BH⁵⁺ at a bond length of 0.25, 2pσ state: a lower bound for an excited state, by cutting at its nodes

An electron moves around two fixed nuclei on the z axis: A, of charge 5, at z = −0.125, and B, of charge 1, at z = 0.125. The boron nucleus is A, not B. The electron's distances are a from A and b from B. In atomic units, without the constant Coulomb energy between A and B,
  H = −∇²/2 + V, with V = −5/a − 1/b.
Use the prolate spheroidal coordinates λ = 4(a + b) and μ = 4(a − b), and let p = λ² − μ², so that λ ≥ 1, −1 ≤ μ ≤ 1 and V = 32μ/p − 48λ/p. The eigenfunctions with angular momentum 0 about the axis can be taken to be a function of λ times a function of μ. E is the energy of the one with no nodes in λ and one node in μ, named here by its united-atom limit. Numerically, E ≈ −4.66444 (computed). The task is to prove E ≥ −4.667 without a basis set.

On functions of λ and μ, 0.03125p(H + 4.667) acts as the sum of
  L = −(λ² − 1)∂²/∂λ² − 2λ∂/∂λ + 0.14584375λ² − 1.5λ and
  M = −(1 − μ²)∂²/∂μ² + 2μ∂/∂μ + μ − 0.14584375μ².
Let F be L's eigenvalue with no nodes, and G be M's with one node. If −4.667 is replaced by a higher energy, F + G falls, because p > 0, and it vanishes at E. So the claim is that F + G ≥ 0. Numerically F ≈ −2.00706 and G ≈ 2.00852, so the two lower bounds can afford to lose 0.00146 between them.

To bound an eigenvalue with n nodes, cut the range at any n points. Vanishing there is n conditions, so by the min–max principle the eigenvalue is at least the lowest of the pieces' own lowest eigenvalues, for functions that vanish at the cuts. Nothing is lost if the cuts are at the true nodes. By Barta's inequality, a piece's lowest eigenvalue is at least the infimum of w = Lφ/φ, or Mφ/φ, for any smooth φ that is positive inside it. Take φ to be exp(−S) times a factor that vanishes at the cuts, with separate coefficients in S on each piece. Each round works on one variable, and first tries moving its cuts, if any are free to move. If there are none, or that wins back too little of the loss, it adds a term instead. The terms to try are drawn at random from a short list, with some constants sized from the computed mean of λ. They are judged by the total over the pieces, since moving the cuts can share out a gain. Optimized values are only computed. The losses come from the printed numbers, as does the final percentage, which is rounded up.

λ needs no cut.
On λ ≥ 1, with φ = exp(−αλ),
  w = −α²(λ² − 1) + (2α − 1.5)λ + 0.14584375λ².
The best choice is α ≈ 0.200, for which inf w ≈ −2.82.

First cut μ at the node of the united atom's spherical harmonic, μ = 0.
On −1 ≤ μ ≤ 0, with φ = −μ exp(−αμ),
  w = 2α(1 − μ²)/μ + 2 − α²(1 − μ²) + (1 − 2α)μ − 0.14584375μ².
The best choice is α ≈ 0.000, for which inf w ≈ 0.85.
On 0 ≤ μ ≤ 1, with φ = μ exp(−αμ),
  w = 2α(1 − μ²)/μ + 2 − α²(1 − μ²) + (1 − 2α)μ − 0.14584375μ².
The best choice is α ≈ 0.100, for which inf w ≈ 2.63.

Round 1. The bounds lose 0.81 on F and 1.2 on G, so work on G. The lowest piece is −1 ≤ μ ≤ 0. A piece's level rises as it shrinks, so adjust the cut numerically, towards equal bounds. Rounded, the new cut is at μ = −0.236, and inf w on the pieces is 1.972 and 1.972.

Round 2. The bounds lose 0.81 on F and 0.037 on G, so work on F. The best S is about 0.2λ, for which w is −1.21, −2.26, −2.71, 6.34 and 66.03 at λ = 1.3, 2.9, 6.2, 14.5 and 30.7. Try another term in S:
  term | inf w
  λ² | not tried, as it would send w to −∞ for large λ
  ln(5 + λ) | −2.392
  1/(5 + λ) | −2.120
  λ³ | not tried, as it would send w to −∞ for large λ
  1/λ | −2.523
Keep 1/(5 + λ), so that S = αλ + β/(5 + λ).

Round 3. The bounds lose 0.11 on F and 0.037 on G, so work on F. The best S is about 0.3568λ + 15/(5 + λ), for which w is −1.68, −2.10, −2.06, −2.11 and 1.13 at λ = 1.3, 2.9, 6.2, 14.5 and 30.7. Try another term in S:
  term | inf w
  1/λ | −2.0452
  1/(1 + λ) | −2.0186
  λ² | not tried, as it would send w to −∞ for large λ
  ln(1 + λ) | −2.0941
  ln(λ) | −2.0195
Keep 1/(1 + λ), so that S = αλ + β/(5 + λ) + γ/(1 + λ).

Round 4. The bounds lose 0.012 on F and 0.037 on G, so work on G. An attempt to move the cut gains little. The piece whose bound is furthest below its own computed level is −0.236 ≤ μ ≤ 1, where the best S is about 0.24992μ, for which w is 2.052, 2.055, 2.042, 2.015 and 1.988 at μ = −0.2, 0.1, 0.4, 0.7 and 0.9. Try another term in S:
  term | inf w on each piece
  μ² | 1.9971, 2.0134
  μ³ | 1.9945, 2.0035
  μ⁶ | 1.9882, 1.9929
  1/(2 − μ) | 1.9967, 2.0060
  1/(2 + μ) | 1.9933, 2.0098
Keep μ², which has the highest total, so that S = αμ + βμ².

Round 5. The bounds lose 0.012 on F and 0.011 on G, so work on F. The best S is about 0.3399λ + 9.75/(5 + λ) + 1.5/(1 + λ), for which w is −1.997, −2.016, −2.018, −1.287 and 9.208 at λ = 1.3, 2.9, 6.2, 14.5 and 30.7. Try another term in S:
  term | inf w
  1/λ | −2.0149
  ln(1 + λ) | −2.0119
  λ³ | not tried, as it would send w to −∞ for large λ
Keep ln(1 + λ), so that S = αλ + β/(5 + λ) + γ/(1 + λ) + δ ln(1 + λ).

Round 6. The bounds lose 0.0048 on F and 0.011 on G, so work on G. The lowest piece is −1 ≤ μ ≤ −0.236. A piece's level rises as it shrinks, so adjust the cut numerically, towards equal bounds. Rounded, the new cut is at μ = −0.2383, and inf w on the pieces is 2.00817 and 2.00814.

Round 7. The bounds lose 0.0048 on F and 0.00038 on G, so work on F. The best S is about 0.38189λ − 1.215/(5 + λ) + 0.84/(1 + λ) − 1.012 ln(1 + λ), for which w is −1.9912, −2.0102, −2.0118, −1.9408 and −1.5384 at λ = 1.3, 2.9, 6.2, 14.5 and 30.7. Try another term in S:
  term | inf w
  ln(5 + λ) | −2.00776
  1/λ | −2.00818
  λ² | not tried, as it would send w to −∞ for large λ
Keep ln(5 + λ), so that S = αλ + β/(5 + λ) + γ/(1 + λ) + δ ln(1 + λ) + η ln(5 + λ).

The bounds are now about −2.00776 and 2.00814, whose sum is safely positive. So it is enough to prove F ≥ −2.008 and G ≥ 2.008. On each piece, try subsets of the terms, and keep the fewest that leave room for rounding. Round their coefficients one at a time, optimizing the rest again. With these rounded coefficients, each piece's inequality is one for a polynomial on an interval, and is proved by Bernstein subdivision:
  λ ≥ 1: φ = exp(−S) with S = 0.3757λ + 4.976/(5 + λ) + 1.73/(1 + λ) − 0.76 ln(5 + λ) gives w ≥ −2.008
  −1 ≤ μ ≤ −0.2383: φ = (−0.2383 − μ) exp(−S) with S = 0.2489μ − 0.0077μ² gives w ≥ 2.008
  −0.2383 ≤ μ ≤ 1: φ = (0.2383 + μ) exp(−S) with S = 0.2496μ − 0.0095μ² gives w ≥ 2.008
Hence F + G ≥ 0, and E ≥ −4.667, which is within 0.055% of the computed E.